Forces and potentials from energy bounds for ¹Σ⁺ and ³Π in CHeH⁷⁺ (line with spacings R and 3R/2, R = 0.8 bohr)

Two electrons move in the continuum around fixed nuclei: H, C and He lie on a line in that order, with spacings R and 3R/2, where R = 0.8. In atomic units Ĥ = h₁ + h₂ + 1/r₁₂, with h = −∇²/2 − 1/r_H − 6/r_C − 2/r_He. Energies omit the nuclear repulsion, 6/0.8 + 12/1.2 + 2/2 = 18.5. The point group is C∞v, of whose rotations about the z axis only multiples of 45° are used to sort the states. In each of the sectors ¹Σ⁺ (totally symmetric) and ³Π (transforming like x), the levels are E₀ ≤ E₁ ≤ …, with each multiplet counted once. What does an enclosure of E₀ prove about the exact state?

Bounds are rounded outwards (lower ones and ρ down, upper ones up), and the factor 2λ + 2c − s is rounded up. Relative widths come from the printed numbers.

Certified lower bounds on the levels of h include −20.923 (1σ), −8.164 (2σ), −7.324 (3σ), −7.004 (1π), −4.229 (2π) and −3.581 (3π). Their sums bound the levels of Ĥ, as the repulsion is positive. Bazley's projection, 1/r₁₂ ≥ (Q r₁₂ Q)⁻¹ with Q spanned by the pairs of 44 orbitals, restores part of it:

sector | some low configurations without repulsion | Bazley's E₀ ≥ | Bazley's E₁ ≥
¹Σ⁺ | (1σ)² −41.846, 1σ 2σ −29.087, 1σ 3σ −28.247 | −38.531 | −27.836
³Π | 1σ 1π −27.927, 1σ 2π −25.152, 1σ 3π −24.504 | −26.576 | −24.358

A normalized ψ of K correlated Gaussians has λ = ⟨Ĥ⟩ and r = (Ĥ − λ)ψ. Even with half its kinetic energy, h is certified to stay above −42. So with T the electrons' kinetic energy and any s > 0, Ĥ + c ≥ (T + s)/2 for c = 84 + s/2. Given ρ ≤ E₁ and μ ≥ ⟨r|(Ĥ + c)⁻¹|r⟩, the weighted Temple inequality bounds λ − E₀ by ε = μ(ρ + c)/(ρ − λ). Where Bazley's bound on E₀ is closer, ε is the distance to that. The part χ of ψ orthogonal to the exact state lies above ρ and has ⟨χ|Ĥ − E₀|χ⟩ ≤ ε, so ‖χ‖² ≤ b = ε/(ρ − λ) and ⟨χ|T|χ⟩ ≤ τ = 2ε + (2λ + 2c − s)b. By hydrogen's inequality ⟨χ|1/r|χ⟩ ≤ ‖χ‖‖∇χ‖, its 1/r₁₂ is at most √(bτ), and its Σ1/r over both electrons twice that. For an operator A ≥ 0, √⟨A⟩ obeys the triangle inequality, so the exact mean lies between the two values (√⟨ψ|A|ψ⟩ ± √⟨χ|A|χ⟩)², once the larger is divided by 1 − b. Each step is rounded outwards, with μ covering the rounding of λ, and each ± has one more unit in its last digit for the rounding of the root before it.

¹Σ⁺ has ρ = −27.836, s = 20 and c = 94. Some smaller bases give:

K | λ | μ | ε | b | τ | √(T in ψ) ± √τ | exact T
16 | −38.2391 | 0.00861 | 0.0548 | 0.00527 | 0.592 | 5.692 ± 0.771 | [24, 42]
32 | −38.24244 | 0.000816 | 0.00519 | 0.000499 | 0.0561 | 5.692 ± 0.238 | [29.7, 35.2]
64 | −38.242743 | 5.61×10⁻⁵ | 0.000357 | 3.44×10⁻⁵ | 0.00387 | 5.6921 ± 0.0624 | [31.6, 33.2]

At K = 128 (15 s), λ = −38.2427634 and μ = 3.83×10⁻⁶. Rounding up, ε = 0.0000244, b = 0.0000244/10.4067634 = 2.35×10⁻⁶, τ = 2·0.0000244 + 91.52·2.35×10⁻⁶ = 0.000264 and √(bτ) = 2.50×10⁻⁵.

A | mean in ψ | its root ± √(bound in χ) | exact mean | relative width
T | 32.40001 | 5.6921 ± 0.0164 | [32.21, 32.59] | 1.2%
1/r₁₂ | 3.438022 | 1.85419 ± 0.00501 | [3.419, 3.457] | 1.1%
Σ1/r_H | 2.506791 | 1.58328 ± 0.00709 | [2.484, 2.530] | 1.8%
Σ1/r_C | 11.373094 | 3.37240 ± 0.00709 | [11.325, 11.421] | 0.84%
Σ1/r_He | 1.667717 | 1.29140 ± 0.00709 | [1.649, 1.687] | 2.3%

³Π has ρ = −24.358, s = 20 and c = 94 (its Gaussians also reach ³Φ, which Bazley's bound puts above −22.923). Some smaller bases give:

K | λ | μ | ε | b | τ | √(T in ψ) ± √τ | exact T
32 | −26.5531 | 0.00200 | 0.0229 | 0.0105 | 1.26 | 4.68 ± 1.14 | [12, 35]
64 | −26.55399 | 0.000302 | 0.00958 | 0.00437 | 0.522 | 4.684 ± 0.724 | [15, 30]
128 | −26.55408 | 8.27×10⁻⁵ | 0.00263 | 0.00120 | 0.144 | 4.684 ± 0.381 | [18.5, 25.7]

At K = 256 (83 s), λ = −26.554113 and μ = 1.97×10⁻⁵. Rounding up, ε = 0.000625, b = 0.000625/2.196113 = 0.000285, τ = 2·0.000625 + 114.90·0.000285 = 0.0340 and √(bτ) = 0.00312.

A | mean in ψ | its root ± √(bound in χ) | exact mean | relative width
T | 21.9363 | 4.684 ± 0.186 | [20.2, 23.8] | 16%
1/r₁₂ | 1.30292 | 1.1415 ± 0.0560 | [1.17, 1.44] | 21%
Σ1/r_H | 2.20014 | 1.4833 ± 0.0791 | [1.97, 2.45] | 22%
Σ1/r_C | 7.39809 | 2.7199 ± 0.0791 | [6.97, 7.84] | 12%
Σ1/r_He | 1.60234 | 1.2658 ± 0.0791 | [1.40, 1.81] | 26%

The total energy E is E₀ ∈ [λ − ε, λ] plus the centres' own 18.5. The virial theorem gives the force on a uniform stretch, −R dE/dR = E + ⟨T⟩:

state | E | E + ⟨T⟩ | dE/dR | the frame tends to
¹Σ⁺ | [−19.7428, −19.7427] | [12.4672, 12.8473] | [−16.06, −15.58] | expand
³Π | [−8.0548, −8.0541] | [12.1452, 15.7459] | [−19.7, −15.1] | expand

The exact means are ordered (with overlapping ones in braces) as follows.
T: ³Π < ¹Σ⁺
1/r₁₂: ³Π < ¹Σ⁺
Σ1/r_H: ³Π < ¹Σ⁺
Σ1/r_C: ³Π < ¹Σ⁺
Σ1/r_He: {³Π, ¹Σ⁺}